Bound states of a waveguide junction with four leads

· · · · · ↑ · ·
· · · · A B → ·
· · · · · C · ·
· · ← D E F · ·
· · · G · H I J
· · K L M N · ·
· O P · · Q R ·
← S · · · T · ·

The lettered columns are 2, 1, 2, 2, 2, 2 and 2 wide, and the rows, from the top, 1, 1, 1, 2, 1, 2 and 1 high. Each arrow continues its row or column to infinity. With hard walls, bound the eigenvalues λₙ of −∇² below the continuum.

Bounds are rounded outwards (lower ones down, upper ones up). Gaps and binding energies come from the printed numbers.

The leads are 1 and 2 wide, so the continuum's edge is π²/4 = 2.467401. Hersch's method gives each shared border its own number p, and adds p∫ψ² over that border to the energy on one side and −p∫ψ² on the other, which changes nothing in total. Each piece then separates into intervals with these Robin coefficients at their ends (∞ at walls), and λ₁ is at least the lowest piece's level. The table gives each interval's two coefficients and its ground state, with rounded constants and coordinates measured within the piece, and adds up the exact levels, each rounded down.

piece | x ends: ground state | y ends: ground state | level ≥
A | (∞, −2.8): sinh(2.80x) | (∞, ∞): sin(πy) | −7.840 + 9.869 = 2.029
B | (2.8, 2.87): sin(1.18(2−x) + 0.39) | (−0.3, 0.93): sin(0.538(1−y) + 0.52) | 1.385 + 0.289 = 1.674
C | (∞, ∞): sin(πx/2) | (−0.8, 0.3): cosh(0.937(1−y) + 0.33) | 2.467 − 0.879 = 1.588
D | (2.87, −1.3): sinh(1.29x + 0.49) | (0.5, ∞): sin(1.84(1−y)) | −1.676 + 3.373 = 1.697
E | (1.3, −2.8): cosh(2.80x + 0.50) | (∞, ∞): sin(πy) | −7.841 + 9.869 = 2.028
F | (2.8, ∞): sin(1.35(2−x)) | (−0.5, 0.8): sinh(0.302(1−y) + 0.40) | 1.813 − 0.091 = 1.722
G | (∞, ∞): sin(πx/2) | (−0.8, −0.5): cosh(0.936(2−y) − 0.60) | 2.467 − 0.876 = 1.591
H | (∞, 0.9): sin(1.12x) | (0.2, 0.5): cos(0.546y − 0.35) | 1.261 + 0.298 = 1.559
I | (−0.9, 0.9): exp(−0.9x) | (∞, ∞): sin(πy/2) | −0.810 + 2.467 = 1.657
J | (−0.9, ∞): sinh(0.839(2−x)) | (∞, ∞): sin(πy/2) | −0.705 + 2.467 = 1.762
K | (∞, −1.7): sinh(1.55x) | (1.2, ∞): sin(2.09(1−y)) | −2.418 + 4.375 = 1.957
L | (1.7, −1.5): sinh(1.50x + 1.4) | (∞, 0.8): sin(1.96y) | −2.249 + 3.836 = 1.587
M | (1.5, −2.8): cosh(2.80x + 0.60) | (∞, ∞): sin(πy) | −7.841 + 9.869 = 2.028
N | (2.8, ∞): sin(1.35(2−x)) | (0, −0.2): cosh(0.463y) | 1.813 − 0.215 = 1.598
O | (∞, −0.3): sin(0.526x) | (1, ∞): sin(1.14(2−y)) | 0.277 + 1.309 = 1.586
P | (0.3, ∞): sin(1.74(1−x)) | (∞, −1.2): sinh(1.18y) | 3.032 − 1.390 = 1.642
Q | (∞, 0.9): sin(1.12x) | (1.2, 0): cos(0.565(2−y)) | 1.261 + 0.319 = 1.580
R | (−0.9, ∞): sinh(0.839(2−x)) | (∞, ∞): sin(πy/2) | −0.705 + 2.467 = 1.762
S | (2.87, ∞): sin(1.35(2−x)) | (∞, −1): y | 1.824
T | (∞, ∞): sin(πx/2) | (∞, −1.2): sinh(0.790y) | 2.467 − 0.625 = 1.842

The leads at B, D and S, with p = −2.87, have π² − 2.87² ≥ 1.632 and the lead at B, with p = −0.93, has π²/4 − 0.93² ≥ 1.602. So λ₁ ≥ 1.559.

Cutting off a lead 1.5 widths down with a Robin wall of coefficient κ leaves a tail that costs at least its threshold minus κ². So λₙ is at least the smaller of that and the cut region's n-th level, which finite elements bound by Lehmann–Goerisch. The same functions, with tails that decay at the rate κ, give upper bounds. Binding is the edge minus the upper bound.

n | widest lead's κ | lower | upper | binding/edge | gap/binding
1 | 0.7836 | 1.85304 | 1.85314 | 24.9% | 0.016%
2 | 0.5544 | 2.15972 | 2.15986 | 12.5% | 0.046%
3 | 0.2554 | 2.40197 | 2.40211 | 2.65% | 0.21%

Neumann cuts at the arrows' tails (Robin ones in narrower leads) leave level 4 at or above 2.659, so exactly three levels lie below the edge. The maps give the trial probabilities in percent (uncertified), with the sign of ψ, or ± where both signs matter.

n = 1, with under 1% in the leads:
 ·  ·  · <1  1  ·  ·
 ·  ·  ·  ·  2  ·  ·
 ·  · <1 <1  7  ·  ·
 ·  · <1  · 42  9 <1
 · <1 <1 <1 14  ·  ·
<1 <1  ·  · 20  4  ·
<1  ·  ·  ·  1  ·  ·

n = 2, with 3% in the leads:
  ·   ·   ·  <1  −4   ·   ·
  ·   ·   ·   ·  −5   ·   ·
  ·   ·  <1  <1  −8   ·   ·
  ·   ·  <1   · −14  −5  <1
  ·  <1  <1  <1  +3   ·   ·
 <1  <1   ·   · +44 +11   ·
 <1   ·   ·   ·  +3   ·   ·

n = 3, with 46% in the leads:
  ·   ·   ·  <1 +25   ·   ·
  ·   ·   ·   · +11   ·   ·
  ·   ·  <1  <1  +1   ·   ·
  ·   ·  <1   ·  −6  −4  −1
  ·  <1  <1  <1  −1   ·   ·
 <1  <1   ·   ·  +4  +1   ·
 <1   ·   ·   ·  <1   ·   ·